Whole electrons as constraints: doublet HfH as its bond stretches, (5e, 7o)

The bond length is set to r = 1.83, 3.7, 4.6 and 5.9 Å. At each point H is the Coulomb Hamiltonian of 5 electrons in the 7 active orbitals of a ²A₂ CASSCF/def2-SVP (core potential on Hf) solution, with 4 inner orbitals (2 a₁, 1 b₁, 1 b₂) kept full. This finite model is defined by its integrals in double precision, and its lower bounds say nothing about the continuum.

The active orbitals are rotated to diagonalize their Löwdin population on one side of the bond, A (Hf), assigned to A if that exceeds ½, and made natural within each side. At 5.9 Å, A has orbitals 1, 2, 3, 4, 5 and 6 of these (C2v labels), where outer means beyond the valence shells:
1 (a₁): Hf 6sσ
2 (a₂): Hf 5dδ
3 (a₁): Hf 5dσ
4 (a₁): outer Hf pσ
5 (b₁): outer Hf pπ
6 (b₂): outer Hf pπ
7 (a₁): H 1sσ

E(r) is H's lowest doublet eigenvalue, in millihartree (mEh) from −47.962 hartree, and the stretching energy is E(5.9 Å) − E(1.83 Å). Do the density-matrix lower bounds share out fractions of an electron, and what does it buy to forbid that?

Energy bounds are rounded outwards (lower ones down, upper ones up). The gaps and percentages that follow come from the printed numbers, and are rounded up where marked ≤.

⟨H⟩ is linear in the one- and two-electron density matrices (the moments), so its minimum under conditions that every state obeys is a lower bound, here certified in interval arithmetic. The minimizing moments are called the optimum. With annihilators a, occupations n = a†a and their total N, ⟨B†B⟩ ≥ 0 for any linear combination B of monomials aa (D), a†a† (Q) or a†a (G). For aaa (T1) or a†aa (T2), the three-electron terms cancel in ⟨B†B + BB†⟩ ≥ 0. With S_z = S = 1/2, the sum rules are ⟨X(N↑ − 3)⟩ = ⟨X(N↓ − 2)⟩ = ⟨XS₊⟩ = 0 for X = 1 or a†a.

A count K, meaning a sum of occupations with integer coefficients, has integer eigenvalues, so ⟨(K − j)(K − j − 1)⟩ ≥ 0 for every whole j. This cut is linear in the moments. It says that if ⟨K⟩ has the fractional part f, then K's variance is at least f(1 − f), where G only asks for 0.

Full CI gives a numerically exact trial state Ψ, and a stretching energy of 82.273 mEh. Each lower bound below is followed by its gap to the trial energy, as a share of that. N_A counts the active electrons on A, and is listed by its mean and variance (rounded and uncertified).
r | E ≤ | N_A in Ψ | E ≥ by DQG | its N_A | E ≥ by DQG+T1+T2 | its N_A
1.83 Å | −0.022 | 3.881, 0.382 | −0.973 (1.2%) | 3.882, 0.379 | −0.034 (0.015%) | 3.881, 0.382
3.7 Å | 81.545 | 4.002, 0.037 | 78.12 (4.2%) | 3.998, 0.042 | 81.493 (0.063%) | 4.002, 0.037
4.6 Å | 82.231 | 4.004, 0.006 | 79.63 (3.2%) | 4.002, 0.008 | 82.227 (0.0049%) | 4.004, 0.006
5.9 Å | 82.251 | 4.000, 0.001 | 79.81 (3.0%) | 3.999, 0.002 | 82.250 (≤ 0.0013%) | 4.000, 0.001
At 5.9 Å neither optimum clearly breaks the cut for N_A, but other counts can still be too sharp.

At 5.9 Å, Ψ has the leading weights |2110001⟩ 0.955, |1010111⟩ 0.010, |0112001⟩ 0.0081, |0110201⟩ 0.0081 (digits are occupations), and the mean occupations 1.93, 0.99, 0.99, 0.03, 0.03, 0.03, 1.00. The DQG optimum has 1.92, 0.98, 0.98, 0.04, 0.04, 0.04, 1.00. A search over coefficients 0 and ±1 now adds, at first one at a time, cuts that are violated by over 0.001 (n with no arrow counts both spins). Each line describes the optimum under the cuts above it, only the first few are shown, and a sum marked ≈ was taken before rounding. From DQG, each line's cut is the best of up to six tried.

From DQG, where E ≥ 79.81:
K = n₂ + n₃ − n₇ has the mean 0.984 + 0.984 − 1.001 ≈ 0.967 and, from its terms' variances and covariances, the variance 0.017 + 0.017 + 0.002 + 2(−0.014 − 0.001 − 0.001) ≈ 0.003, below 0.967×0.033 = 0.032 (in Ψ, 0.980 and 0.020). Imposing ⟨K(K − 1)⟩ ≥ 0 gives E ≥ 80.528, with 29% of the gap closed.
K = n₁ + n₂ + n₃ + n₄↑ + n₅↓ + n₆↓ − n₇ has the mean 2.949 and the variance 0.037, below 0.949×0.051 = 0.048 (in Ψ, 2.956 and 0.044). Imposing ⟨(K − 2)(K − 3)⟩ ≥ 0 gives E ≥ 80.557, with 31% of the gap closed so far.
K = n₁↑ + n₂↑ + n₃↑ + n₅↓ + n₆↓ + n₇↑ − n₁↓ − n₂↓ − n₃↓ − n₅↑ − n₆↑ has the mean 1.670 and the variance 0.196, below 0.670×0.330 = 0.221 (in Ψ, 1.667 and 0.223). Imposing ⟨(K − 1)(K − 2)⟩ ≥ 0 gives E ≥ 80.573, with 31% of the gap closed so far.
K = n₂↑ + n₃↑ + n₇↑ has the mean 1.9811 and the variance 0.0094, below 0.9811×0.0189 = 0.0185 (in Ψ, 1.9831 and 0.0166). Imposing ⟨(K − 1)(K − 2)⟩ ≥ 0 gives E ≥ 80.647, with 34% of the gap closed so far.
K = n₁↓ + n₂↓ + n₃↓ − n₁↑ − n₇↑ has the mean −0.0183 and the variance 0.0105, below 0.9817×0.0183 = 0.0180 (in Ψ, −0.0166 and 0.0167). Imposing ⟨K(K + 1)⟩ ≥ 0 gives E ≥ 80.710, with 37% of the gap closed so far.

At 3.7 Å, the orbitals are 1 [Hf 6sσ, a₁], 2 [Hf 5dδ, a₂], 3 [Hf 5dσ, a₁], 4 [outer Hf pσ, a₁], 5 [outer Hf pπ, b₁], 6 [outer Hf pπ, b₂] and 7 [H 1sσ, a₁], with the first 6 on A. Ψ has the leading weights |2110001⟩ 0.916, |2111000⟩ 0.013, |2100002⟩ 0.011, |1010111⟩ 0.0098, and the mean occupations 1.92, 0.99, 0.99, 0.05, 0.03, 0.03, 1.00. The DQG optimum has 1.91, 0.98, 0.98, 0.06, 0.04, 0.04, 1.00.

From DQG, where E ≥ 78.12:
K = n₂ + n₃ has the mean 1.958 and the variance 0.026, below 0.958×0.042 = 0.040 (in Ψ, 1.975 and 0.039). Imposing ⟨(K − 1)(K − 2)⟩ ≥ 0 gives E ≥ 78.31, with 5.5% of the gap closed.
K = n₁↓ + n₅↑ + n₆↑ − n₅↓ − n₆↓ has the mean 0.9438 and the variance 0.0493, below 0.9438×0.0562 = 0.0530 (in Ψ, 0.9551 and 0.0429). Imposing ⟨K(K − 1)⟩ ≥ 0 gives E ≥ 78.32, with 5.8% of the gap closed so far.

The lower bounds after up to 34 such cuts each (at most 12 a round), with the share of each gap that the cut for N_A alone closes, and that all of them close (– if the search found none violated by over 0.001 at the start, or there was no gap):
r | DQG and cuts | N_A alone | all cuts | DQG+T1+T2 and cuts | N_A alone | all cuts
1.83 Å | −0.921 (1.1%) | – | 5.5% | −0.034 (0.015%) | – | –
3.7 Å | 78.33 (3.9%) | – | 6.1% | 81.493 (0.063%) | – | –
4.6 Å | 80.371 (2.3%) | – | 28% | 82.227 (0.0049%) | – | –
5.9 Å | 80.781 (1.8%) | – | 40% | 82.250 (≤ 0.0013%) | – | –

At 5.9 Å, DQG with cuts (25 s, the whole search included) is still looser than DQG+T1+T2 without (7.6 s). In this orbital space the stretching energy is at least 79.81 − (−0.022) = 79.832 mEh by DQG, and at least 82.250 − (−0.022) = 82.272 by DQG+T1+T2.